Certified correlations of a spin-(½, ½, 1, ½) Heisenberg strip with four sites, three squares and one pendant spin per cell

Each cell n ∈ ℤ has spins aₙ, bₙ, cₙ and dₙ of lengths ½, ½, 1 and ½ (ħ = 1), and

H = Σₙ [aₙ·bₙ + aₙ·cₙ + aₙ·aₙ₊₁ + cₙ·dₙ + cₙ·cₙ₊₁ + dₙ·aₙ₊₁].

Bound the mean of O = cₙ·cₙ₊₁, averaged over n, in every ground state, and then other correlations.

Bounds, including those on probabilities, are rounded outwards (lower ones down, upper ones up). Widths and probabilities come from the printed bounds.

The spectrum of O runs from −2 to 1. A matrix-product state of bond dimension χ = 48 has energy at most U = −3.5031 per cell. A ground state of H is a trial state for H + tΣₙO, so if that operator's energy is at least L(t), then t⟨O⟩ ≥ L(t) − U.

For t = −1, that operator is the sum of the translates of

K = a₂·b₂ + a₂·c₂ + a₂·a₃ + 0.4 c₁·d₁ + 0.6 c₂·d₂ + 0.8 d₁·a₂ + 0.2 d₂·a₃.

The lowest sectors of K begin at −2.6181 for total spin ½, −2.536 for 3/2 and −2.080 for 5/2. So ⟨O⟩ ≤ (−2.619 + 3.5031)/(−1) ≤ −0.884.

Averaged over translations, any state's density matrix on the consecutive sites c₁, d₁, a₂, b₂, c₂, d₂, a₃, b₃, c₃ (written c₁…c₃) has equal marginals on its first and last five spins. Minimizing the energy over all such matrices, at round values of t picked with hindsight from the optimization below, gives:

t | L(t) | ⟨O⟩
−2 | −2.934 | ≤ −0.284
−1 | −2.551 | ≤ −0.952
−0.5 | −3.073 | ≤ −0.860
2 | −6.420 | ≥ −1.459
5 | −10.715 | ≥ −1.443
10 | −18.052 | ≥ −1.455

With t optimized for each side, and shown rounded, the interval closes as follows. A longer cluster gave a lower L(0) and is left out. Each row rests on separate certificates, which are not printed. Widths are fractions of the operator's spectral range.

best cluster tried of each length, by L(0) | L(0) | best t (lower, upper) | ⟨O⟩ | width | time
c₁…a₃ | −4.034 | 7.9, −1.06 | −1.986 to −0.890 | 37% | 0.2 s
a₁…d₂ | −4.034 | 7.9, −1.059 | −1.986 to −0.890 | 37% | 0.2 s
c₁…c₃ | −3.691 | 4.16, −0.894 | −1.442 to −0.958 | 16% | 1 s

Without any U, c₁…c₃ allows −1.501 to 1; with U = −2.74999 (χ = 1), −1.501 to −0.270; with U = −3.221 (χ = 2), −1.483 to −0.679; with U = −3.441 (χ = 4), −1.455 to −0.891.

The same method bounds other means. The last two columns, from the density matrix that gives L(0) and from the trial state, are uncertified.

operator | spectral range | proved on c₁…c₃ | width | at L(0) | trial state
aₙ·bₙ | 1 | −0.635 to −0.068 | 57% | −0.398 | −0.406
aₙ·cₙ | 1.5 | −0.820 to −0.234 | 39% | −0.555 | −0.587
aₙ·aₙ₊₁ | 1 | −0.630 to −0.090 | 54% | −0.370 | −0.262
cₙ·dₙ | 1.5 | −0.957 to −0.440 | 34% | −0.756 | −0.735
cₙ·cₙ₊₁ | 3 | −1.442 to −0.958 | 16% | −1.286 | −1.178
dₙ·aₙ₊₁ | 1 | −0.534 to −0.100 | 43% | −0.325 | −0.336
bₙ·cₙ | 1.5 | −0.075 to 0.5 | 38% | 0.458 | 0.439
bₙ·dₙ | 1 | −0.554 to 0.051 | 61% | −0.288 | −0.248
cₙ·aₙ₊₁ | 1.5 | 0.191 to 0.5 | 21% | 0.444 | 0.443

These averages over n have consequences. The spins aₙ and cₙ add up to ½ with mean probability 48.9 to 88.0%. The spins cₙ and dₙ add up to ½ with mean probability 62.6 to 97.2%. The signs of ⟨bₙ·cₙ⟩ and ⟨bₙ·dₙ⟩ stay open.